Klein–Gordon levels of a spinless particle in the tanh-regularized Coulomb potential, from both sides

In the continuum in three dimensions (ħ = c = 1, unit mass), (E − V)²ψ = (1 − ∇²)ψ with V = −0.4 tanh(r)/r. Bound the lowest positive E for ℓ = 0, ℓ = 1 and ℓ = 2. Errors are relative to the binding energy 1 − E.

Bounds are rounded outwards (lower ones down, upper ones up). Errors come from the printed numbers.

In each sector, and for any φ(r), completing a square gives 1 − ∇² ≥ M = 1 + φ′ + (2ℓ + 2)φ/r − φ². A solution needs (E − V)² ≥ M somewhere, and V ≤ 0, so E ≥ inf L with L = V + √M. From above, a trial energy E < 1 is at or above the level once ⟨(E − V)²⟩ ≥ 1 + ⟨p²⟩ in some state, so any reduced radial function u gives E ≤ ⟨V⟩ + √(1 + ⟨p²⟩ − ⟨V²⟩ + ⟨V⟩²). From a simple start, and with coefficients from convex optimization, each step adds the term that does best and can be rounded and proved in interval arithmetic, with near ties going to the shorter formula. A few of the others, picked by rank, are compared with it, using unrounded and uncertified optima. The tables give L at a few radii, the lower bound's error, and the time to round and prove it. Errors are measured from the middle of a validated node count's interval.

Take ℓ = 0. As V ≥ −0.4/r, N = ½ + √(0.25 − 0.16) ≈ 0.800000 gives E ≥ N/√(N² + 0.16) ≥ 0.8944 (52%).
1. With φ = 0.39, M = 0.78/r + 0.8479 and L ≥ 0.919, tightest at r ≈ 2.3.
2. Adding e^(−r) removes 90% of the error. That gain would be 75% as large with r/√(1 + r²) and 18% with r/(1 + r). With φ = 0.3547 − 0.35e^(−r), M = 0.7094/r + 0.87418791 − 0.7e^(−r)/r + 0.59829e^(−r) − 0.1225e^(−2r) and L ≥ 0.9292, tightest at r ≈ 1.5 and 4.0.
A node count gives 0.93039074 < E < 0.93039075.
step | L(0.7) | L(1.9) | L(3.7) | L(6.5) | L(10) | error | time
1 | 1.0554 | 0.9205 | 0.9210 | 0.9223 | 0.9222 | 16% | 30 ms
2 | 0.9423 | 0.9297 | 0.9293 | 0.9305 | 0.9322 | 1.7% | 90 ms
u = r e^(−0.33r) has ⟨p²⟩ = 0.1089, ⟨V⟩ ≈ −0.119386 and ⟨V²⟩ ≈ 0.019355, so the root is about 1.050618 and E ≤ 0.93124 (1.2%). u = r e^(−0.372√(r² + 2.25)) has ⟨p²⟩ ≈ 0.11196259, ⟨V⟩ ≈ −0.12187558 and ⟨V²⟩ ≈ 0.01953800, so the root is about 1.05227290 and E ≤ 0.9303974 (0.0096%). The Schrödinger level, near 0.93392 with its rest mass, is too high by about 5.1%.

Take ℓ = 1. As V ≥ −0.4/r, N = ½ + √(2.25 − 0.16) ≈ 1.94568 gives E ≥ N/√(N² + 0.16) ≥ 0.979514 (0.41%).
1. With φ = 0.209, M = 0.836/r + 0.956319 and L ≥ 0.9779, tightest at r = ∞.
2. Adding r/(4 + r²) removes 97% of the error. That gain would be 99% as large with 1/(2 + r). With φ = 0.201 + 0.0537r/(4 + r²), M = 0.804/r + 0.959599 + 0.2685/(4 + r²) − 0.0215874r/(4 + r²) − 0.11028369r²/(4 + r²)² and L ≥ 0.979551, tightest at r ≈ 4.0 and 10.
A node count gives 0.97959778 < E < 0.97959779.
step | L(3) | L(6.7) | L(11) | L(18) | L(30) | error | time
1 | 0.9786 | 0.9801 | 0.9797 | 0.9792 | 0.9787 | 8.3% | 30 ms
2 | 0.979710 | 0.979559 | 0.979552 | 0.979560 | 0.979571 | 0.23% | 90 ms
u = r² e^(−0.21r) has ⟨p²⟩ = 0.0441, ⟨V⟩ ≈ −0.0419295 and ⟨V²⟩ ≈ 0.0023139, so the root is about 1.0215401 and E ≤ 0.979611 (0.065%). u = r^1.99 e^(−0.204r) has ⟨p²⟩ ≈ 0.04203565, ⟨V⟩ ≈ −0.04094022 and ⟨V²⟩ ≈ 0.00221062, so the root is about 1.02053963 and E ≤ 0.9795995 (0.0084%).

Take ℓ = 2. As V ≥ −0.4/r, N = ½ + √(6.25 − 0.16) ≈ 2.9677925 gives E ≥ N/√(N² + 0.16) ≥ 0.99103903 (0.0015%).
1. With φ = 0.141, M = 0.846/r + 0.980119 and L ≥ 0.99, tightest at r = ∞.
2. Adding r/(1 + r²) removes 99.9% of the error. That gain would be 99.7% as large with 1/(1 + r). With φ = 0.13355 + 0.03284r/(1 + r²), M = 0.8013/r + 0.9821643975 + 0.22988/(1 + r²) − 0.008771564r/(1 + r²) − 0.0667584656r²/(1 + r²)² and L ≥ 0.9910386, tightest at r ≈ 22.
A node count gives 0.9910391612 < E < 0.9910391614.
step | L(9) | L(16) | L(25) | L(36) | L(50) | error | time
1 | 0.99195 | 0.99136 | 0.99096 | 0.99070 | 0.99052 | 12% | 30 ms
2 | 0.99104298 | 0.99103902 | 0.99103865 | 0.99103911 | 0.99103967 | 0.0063% | 0.1 s
u = r³ e^(−0.14r) has ⟨p²⟩ = 0.0196, ⟨V⟩ ≈ −0.0186665 and ⟨V²⟩ ≈ 0.0004181, so the root is about 1.0097179 and E ≤ 0.991052 (0.14%). u = r^2.98 e^(−0.134r) has ⟨p²⟩ ≈ 0.0181979920, ⟨V⟩ ≈ −0.0179864728 and ⟨V²⟩ ≈ 0.0003887059, so the root is about 1.0090256683 and E ≤ 0.991039196 (0.00039%).

Without the node counts, the best bounds above put the steps from one of these levels to the next between 0.0491 and 0.0504, and between 0.011439 and 0.011489.